An electron and a repulsive charge in a disc with a magnetic field and a flux line: Temple and Lehmann bounds

In effective atomic units, H = ½(−i∇ + A)² + 1/r acts in the 2D continuum region r < 1.5, with ψ = 0 at r = 1.5. The vector potential A_φ = r + 0.25/r describes a uniform field B = 2 and a line of 0.25 flux quanta at the centre. States go as e^(imφ). The wave function is regular at r = 0. Enclose E, the lowest level with m = 0. Levels are counted within that sector.

Bounds, including intermediate ones, are rounded outwards (lower ones down, upper ones up). Gaps and percentages come from the printed numbers.

If E < ρ ≤ E₂, the second level, then (H − E)(H − ρ) ≥ 0. That gives Temple's E ≥ ⟨H⟩ − variance/(ρ − ⟨H⟩) whenever ⟨H⟩ < ρ. Here ½(m/r + A_φ)² = 0.03125/r² + 0.25 + ½r², so the kinetic energy has angular momentum 1/4. Since 1/r + 0.25 + ½r² ≥ 1.75, and the second level without it is at least 7.751, E₂ ≥ 9.501. Rounding down, take ρ = 9.5.

Put r = 1.5x and write the radial function as r^(1/4) f(x). On 0 < x < 1,
  Hf = [−16x f″ − 24f′ + (48 + 18x + 81x³)f]/(72x).
The measure is x^(3/2) dx, and f needs f(1) = 0. The first three basis functions are
  f₁ = 1 − x,  Hf₁ = 1/x − 5/12 − (1/4)x + (9/8)x² − (9/8)x³
  f₂ = x − x²,  Hf₂ = −(1/3)/x + 16/9 − (5/12)x − (1/4)x² + (9/8)x³ − (9/8)x⁴
  f₃ = x² − x³,  Hf₃ = −10/9 + 3x − (5/12)x² − (1/4)x³ + (9/8)x⁴ − (9/8)x⁵
i, j | ⟨fᵢ, fⱼ⟩ | ⟨fᵢ, Hfⱼ⟩ | ⟨Hfᵢ, Hfⱼ⟩
1, 1 | 16/315 | 9782/45045 | 349343/235620
1, 2 | 16/693 | 1058/12285 | 9265279/58198140
2, 2 | 16/1287 | 388574/6891885 | 15181889/40291020
1, 3 | 16/1287 | 103594/2297295 | 1540603/9523332
2, 3 | 16/2145 | 4923214/130945815 | ≈0.290532598
3, 3 | 16/3315 | 3824642/130945815 | ≈0.311390424

Alone, f₁ has ⟨H⟩ = 4891/1144 ≈ 4.275 and variance 10.91. Subtracting 10.91/5.225 ≈ 2.088 gives E ≥ 2.18.
The 2×2 secular equation ε² − 16.12449ε + 49.04904 ≈ 0 has roots 4.0685 and 12.057 (rounded up), so E ≤ 4.0685. Lehmann's vector, which maximizes the Temple bound, is near
  f = f₁ + 2f₂ = 1 + x − 2x²,
  Hf = (1/3)/x + 113/36 − (13/12)x + (5/8)x² + (9/8)x³ − (9/4)x⁴,
with ⟨H⟩ ≈ 4.081 and variance 2.147. Subtracting 2.147/5.419 ≈ 0.396 gives E ≥ 3.685.
The 3×3 secular equation ε³ − 41.8499ε² + 452.722ε − 1205.28 ≈ 0 has roots 4.0000, 11.387 and 26.464 (rounded up), so E ≤ 4.0000. Lehmann's vector is near
  f = 3f₁ + 10f₂ − 7f₃ = 3 + 7x − 17x² + 7x³,
  Hf = −(1/3)/x + 875/36 − (311/12)x + (91/24)x² + (77/8)x³ − (153/8)x⁴ + (63/8)x⁵,
with ⟨H⟩ ≈ 4.0061 and variance 0.1077. Subtracting 0.1077/5.494 ≈ 0.0196 gives E ≥ 3.9865.

More polynomials close the gap, which is given relative to Δ = E₂ − E ≈ 6.62:
functions | Ritz upper | Temple with Ritz's vector | Lehmann lower | gap/Δ | seconds
1 | 4.3 | 2.1 | 2.1 | 0.33 | 0.001
2 | 4.07 | 3.59 | 3.69 | 0.057 | 0.002
3 | 4.000 | 3.939 | 3.987 | 0.0020 | 0.005
4 | 3.9983 | 3.9857 | 3.9943 | 6.0e-4 | 0.004
6 | 3.997886 | 3.997827 | 3.997867 | 2.9e-6 | 0.008
8 | 3.997884556 | 3.997884466 | 3.997884532 | 3.6e-9 | 0.01

The lower bound that each floor gives, with three functions (the last is min Hψ/ψ for a polynomial with one node):
floor | ρ | Lehmann
potential's minimum | 9.501 | 3.9876
local energy | 10.62 | 3.9915
At ρ = 9.5, raising the lower bound from 3.987 to 3.997884532 closes 84% of the 3-function gap.

Local-energy bounds on the lowest level at five values of m:
m | lower | upper
1 | 6.7872 | 6.7873
0 | 3.9978 | 3.9979
−1 | 3.7487 | 3.7488
−2 | 5.0297 | 5.0298
−3 | 7.0190 | 7.0191
So E lies above the lowest level of m = −1, and below every level of m = 1, −2 and −3.